A spin glass with local fields on the square lattice, repeating every 25 sites

The infinite square lattice consists of the integer points (x, y), with metric R² = x² + y². Spins σ = ±1 have H = −Σ J σσ′ − Σ η σ, with bonds on the pairs at R² = 1. The couplings have periods (5,0) and (0,5). Counting x from 0 along each row, the rows y = 0 to 4 of a cell are abcde, fghij, klmno, pqrst, uvwxy. Two letters name a bond, which may cross into the next cell. Unless listed, J = 1 and η = 0.

Sample 1: J = −1 on ab, af, cw, di, dx, hi, in, lm, qr; η = −1 on a, d, l, o, v; η = 1 on e; η = −2 on i, m; η = 2 on n, p, w, y.
Sample 2: J = −1 on au, bc, cw, de, di, ej, jo, mn, pq, pu; η = 1 on r; η = −2 on b, g, n, s; η = 2 on k, m, p, q.
Sample 3: J = −1 on bv, ej, fk, lq, rs, uv, vw, wx; η = −1 on g, q, u; η = −2 on f, w; η = 2 on s, t.
Sample 4: J = −1 on bv, gl, hm, lm, pt; η = −1 on d, e, r, w; η = 1 on n, o; η = −2 on b; η = 2 on g.

Bound each sample's ground-state energy per cell, E₀, over all configurations of the infinite lattice.

Per cell, E = −S + 2W, where S is the sum of the strengths |J| and |η|, and W is that sum over the broken (positive) terms. A loop with a negative product of J, or a path [a…b] with a negative product of J and its two end fields, must break one of these terms. If such loops and paths are weighted so that those through each term add to at most its strength, their total weight is at most W. Those tried here repeat no letter, paths have at most 6 terms, and loops must close in the infinite lattice.

Sample 1 has S = 68. Its shortest candidates have 3 terms ([ae], [de], [di], [lm], [mn], [no], [vw]), and the best weights give W ≥ 6. Breaking ae, lm, mn, no, vw, d in every cell (a single letter is a field) would pay for these, but gives abvu no break. Allowing up to 4, 5 terms (35, 77 candidates) gives 12, 13.
The certificate puts weight 1 on [di], [mn], aejf, deyx, ghml, ijon, qrwv, [auy], [lkp], [oty], [puv], [ihcw], [mrsn]. So E₀ ≥ −68 + 2·13 = −42.
Setting σ = −1 only on a, i breaks ae, au, cw, dx, ij, lm, qr, d, l, m, o, v, so W = 13 and E₀ = −42. The shortest loops and paths proved 46% of W. A ground state can break terms with spare strength only at zero density, and here these are ab, bc, bg, bv, cd, fg, fk, ko, lq, pq, pt, st, sx, wx, e, w.

Sample 2 has S = 67. Its shortest candidates have 3 terms ([pq], [rs]), and the best weights give W ≥ 2. Breaking pq, rs in every cell would pay for these, but gives abvu no break. Allowing up to 4, 5, 6 terms (29, 66, 167 candidates) gives 12, 27/2, 14.
The certificate puts weight 1 on [pq], abvu, aejf, cdih, deyx, ijon, mnsr, ptyu, [glm], [gfk], [bghm], [bcwr], [kots], [qvwxs]. So E₀ ≥ −67 + 2·14 = −39.
Setting σ = +1 only on c, d, k, l, m, p, q, r breaks au, ch, dx, ej, fk, gl, hm, jo, ko, pq, pt, qv, rs, rw, so W = 14 and E₀ = −39. The shortest loops and paths proved 14% of W. Strength is spare on kl, kp, lq, qr, n, p.

Sample 3 has S = 61. Its shortest candidates have 4 terms ([glq], [qpt], [qvu], [qvw], [tpu], [tyu], aejf, cdxw, deji, fglk, fjok, klqp, lmrq, mnsr, pqvu, qrwv), and the best weights give W ≥ 15/2. Breaking cd, ej, fk, mr, u in every cell and lq, pq, qv, rw, q in 1/2 of the cells would pay for these, but gives [fjot] no break. Allowing up to 5, 6 terms (27, 95 candidates) gives 8, 10.
The certificate puts weight 1 on cdxw, deji, fjok, klqp, [sxyu], mnotsr, [faeyt], [fgbvq], [ghins], [tpuvw]. So E₀ ≥ −61 + 2·10 = −41.
Setting σ = +1 only on s, v breaks ej, fk, lq, ns, qv, st, sx, wx, t, so W = 10 and E₀ = −41. The shortest loops and paths proved 75% of W. Strength is spare on ab, au, bc, ch, gl, hm, lm, qr, rw, w.

Sample 4 has S = 60. Its shortest candidate has 3 terms ([bg]), and the best weights give W ≥ 1. Breaking bg in every cell would pay for it, but gives abvu no break. Allowing up to 4, 5 terms (14, 43 candidates) gives 8, 9.
The certificate puts weight 1 on [bg], abvu, fglk, hinm, lmrq, ptyu, [ejo], [nsr], [dchg]. So E₀ ≥ −60 + 2·9 = −42.
Setting σ = +1 only on m breaks bv, gl, mn, mr, pt, g, n, o, so W = 9 and E₀ = −42. The shortest loops and paths proved 11% of W. Strength is spare on ae, af, bc, cw, de, di, dx, ey, fj, ij, ko, kp, no, ot, pq, qv, rw, st, sx, vw, wx, xy, b, w.

All this took 0.3 s, with the cell's loops and paths already listed.